Frustrating spins 1 on a triangle of triangles

All 9 sites have spin s = 1. H = Σ J Sᵢ·Sⱼ over 12 bonds:
J = 4 on 1–3, 2–3, 4–6, 5–6, 7–9, 8–9
J = 1 on 1–9, 3–4, 6–7
J = x on 1–2, 4–5, 7–8
As x rises from 0, bound the first point x* at which the ground state's total spin changes.

Bounds are rounded outwards (lower ones down, upper ones up), and the intercepts and slopes of the states' lines are rounded up. Percentages come from the printed bounds.

Write H = A + xB. For x ≤ 0, Lieb–Mattis applies to the sublattices {1,2,4,5,7,8} and {3,6,9}, of spins 6×1 = 6 and 3×1 = 3, so S = 3. Let E be the lowest energy with S = 3, and F that of the other 9 sectors. Certified diagonalization (0.5 s) gives, at x = 0:
S | multiplets | energy ≥ | slope ⟨B⟩ ≤
0 | 232 | −35.150 | 2.932
1 | 603 | −35.560 | 2.949
2 | 750 | −36.457 | 2.943
3 | 672 | −37.610 | 2.985
4 | 468 | −29.791 | 2.981
5 | 258 | −21.122 | 2.980
6 | 111 | −11.607 | 2.985
The 3 sectors left out have energy ≥ 0.490.

Split B into solvable pieces:
  S₁·S₂ ≥ −1×(1 + 1) = −2; likewise S₄·S₅ and S₇·S₈
So B ≥ −3×2 = −6. By Weyl, F ≥ −36.457 − 6x while E's state at x = 0 gives E ≤ −37.609 + 2.985x, so x* ≥ 1.152/8.985 ≥ 0.128.

E and F are concave, so they lie above their chords and below their states' lines ⟨A⟩ + x⟨B⟩. The spin holds while one of E's lines is under F's chords, and has changed once one of F's lines is under E's chords. A coarse scan first finds the spin changed at x = 3, so start there.
x = 3: E ≥ −28.699 with line −37.525 + 2.943x, and F ≥ −33.593 (S = 0) with line −24.84 − 2.917x.
  −37.609 + 2.985x minus F's chord is −1.152 at 0 and 4.939 at 3, so x* ≥ 3×1.152/6.091 ≥ 0.56.
  −24.84 − 2.917x minus E's chord is 12.77 at 0 and −4.892 at 3, so x* ≤ 3×12.77/17.662 ≤ 2.17.
x = 1: E ≥ −34.629 with line −37.606 + 2.979x, and F ≥ −33.572 (S = 2) with line −36.341 + 2.771x.
  [0, 1] is safe: at worst, at 1, −34.627 < −33.572.
  −37.606 + 2.979x minus F's chord is −1.055 at 1 and 4.924 at 3, so x* ≥ 1 + 2×1.055/5.979 ≥ 1.35.
x = 2: E ≥ −31.656 with line −37.589 + 2.967x, and F ≥ −31.356 (S = 2) with line −34.237 + 1.442x.
  [1, 2] is safe: at worst, at 2, −31.655 < −31.356.
  −37.589 + 2.967x minus F's chord is −0.299 at 2 and 4.905 at 3, so x* ≥ 2 + 1×0.299/5.204 ≥ 2.05.
x = 2.2: E ≥ −31.063 with line −37.582 + 2.964x, and F ≥ −31.293 (S = 0) with line −25.096 − 2.816x.
  −37.589 + 2.967x minus F's chord is −0.299 at 2 and 0.2314 at 2.2, so x* ≥ 2 + 0.2×0.299/0.5304 ≥ 2.112.
  −25.096 − 2.816x minus E's chord is 0.928 at 2 and −0.2282 at 2.2, so x* ≤ 2 + 0.2×0.928/1.1562 ≤ 2.161.
x = 2.15: E ≥ −31.2106 with line −37.5839 + 2.9644x, and F ≥ −31.1523 (S = 0) with line −25.1189 − 2.8061x.
  [2, 2.15] is safe: at worst, at 2.15, −31.210 < −31.153.
  −37.5839 + 2.9644x minus F's chord is −0.05814 at 2.15 and 0.23078 at 2.2, so x* ≥ 2.15 + 0.05×0.05814/0.28892 ≥ 2.1600.
  −25.1189 − 2.8061x minus E's chord is 0.058585 at 2.15 and −0.22932 at 2.2, so x* ≤ 2.15 + 0.05×0.058585/0.287905 ≤ 2.1602.

So 2.1600 ≤ x* ≤ 2.1602. The width is 0.0093% of the lower end, and Weyl's bound reached 5.9% of that end. Classical spins start to cant near 2.00. Further diagonalization finds a ground state with S = 0 at x = 2.17, 3, 5 and 10.